Random springs in a harmonic honeycomb lattice: the zero-point energy

Atoms of mass 1 (A) and 1/2 (B) on an infinite honeycomb lattice with alternating A and B atoms move in two dimensions. A spring along the unit vector d costs ½K(d·(x_i − x_j))², with K = 2 to first neighbours (3/2 springs per atom) and K = 1 to second neighbours (3 springs per atom). Independently, with probability 1/2, each spring has its stiffness multiplied by 4.
Bound the quantum ground-state energy per atom, e, with ħ = 1.

Bounds and ranges, including those in percent, are rounded outwards (lower ends down, upper ends up). Gaps and other percentages come from the printed bounds.

Let ξ = 1 or 4 be the factor on a spring's stiffness, so that ξ_k = ⟨ξᵏ⟩ = 5/2, 17/2, 65/2, 257/2. With D the force-constant matrix in mass-weighted coordinates, e = ½ tr √D per atom. This is 2.8221 to 2.8225 if every ξ = 1, and 5.6442 to 5.6450 if every ξ = 4. It is jointly concave in the ξ's and, as a trace norm, jointly convex in their square roots. By Jensen's inequality, the uniform crystal with ξ = 5/2 gives e ≤ 4.463, and that with ξ = 9/4 = ⟨√ξ⟩² gives e ≥ 4.233. The latter is also the energy of two pure domains, up to rounding.

At most μ₀ = 2 modes per atom can have ω > 0. The moments μ_k = tr Dᵏ per atom are sums over closed walks on the springs. Staying on one has the weight K(1/m_i + 1/m_j), and stepping to another at the same atom ±K/m times the cosine of their angle. Using one spring j times brings a factor ξ_j:
μ₁ = 18ξ₁ = 45
μ₂ = 84ξ₂ + 135ξ₁² = 6231/4
μ₃ = 432ξ₃ + 1890ξ₁ξ₂ + (2727/4)ξ₁³ = 2075355/32
μ₄ = 2352ξ₄ + 12720ξ₁ξ₃ + (25431/4)ξ₂² + (42525/2)ξ₁²ξ₂ + (2463/2)ξ₁⁴ = 95128167/32

Now 2e sums ω over the modes, and μ_k sums ω²ᵏ. By Hölder's inequality, e ≤ ½√(μ₀μ₁) ≤ 4.744 and e ≥ ½√(μ₁³/μ₂) ≥ 3.824. Polynomials that are nonnegative for ω ≥ 0 and have no odd power beyond ω, summed over the modes, do better:
(ω − 3)²(ω − 7)²(ω² + 20ω + 121) = ω⁶ − 137ω⁴ + 9223ω² − 42000ω + 53361 ≥ 0, so 84000e ≤ 53361μ₀ + 9223μ₁ − 137μ₂ + μ₃, or e ≤ 4.443.
ω(ω − 4)²(ω − 7)²(149ω³ + 3278ω² + 25589ω + 74536) = 149ω⁸ − 20154ω⁶ + 987029ω⁴ − 25852400ω² + 58436224ω ≥ 0, so 116872448e ≥ 25852400μ₁ − 987029μ₂ + 20154μ₃ − 149μ₄, or e ≥ 4.192.

Such polynomials with n double roots need the moments up to μ_2n, and the best roots are Gauss nodes. The moments are exact, from an expansion in the fluctuations of ξ with the listed number of terms.
n | μ_2n/μ_(2n−1) | terms | e ≥ | e ≤ | gap/upper bound | seconds from n − 1 to n
2 | 45.8 | 2462 | 4.195 | 4.438 | 5.5% | 0.008
3 | 50.6 | 38806 | 4.290 | 4.393 | 2.3% | 0.08
4 | 53.3 | 572940 | 4.328 | 4.379 | 1.2% | 2
In all, 4.328 ≤ e ≤ 4.379.

The random mixture lies 2.2% to 3.5% above two pure domains. At other probabilities, with n = 3 or the domains for the lower bound:
probability | μ₁ | μ₂ | e ≥ | e ≤ | excess over domains
0.1 | 23.4 | 438.15 | 3.104 (domains) | 3.178 | at most 2.4%
0.25 | 31.5 | 812.4375 | 3.547 | 3.658 | 0.5% to 3.7%
0.75 | 58.5 | 2454.9375 | 4.971 | 5.059 | 0.6% to 2.5%
0.9 | 66.6 | 3066.15 | 5.361 (domains) | 5.428 | at most 1.3%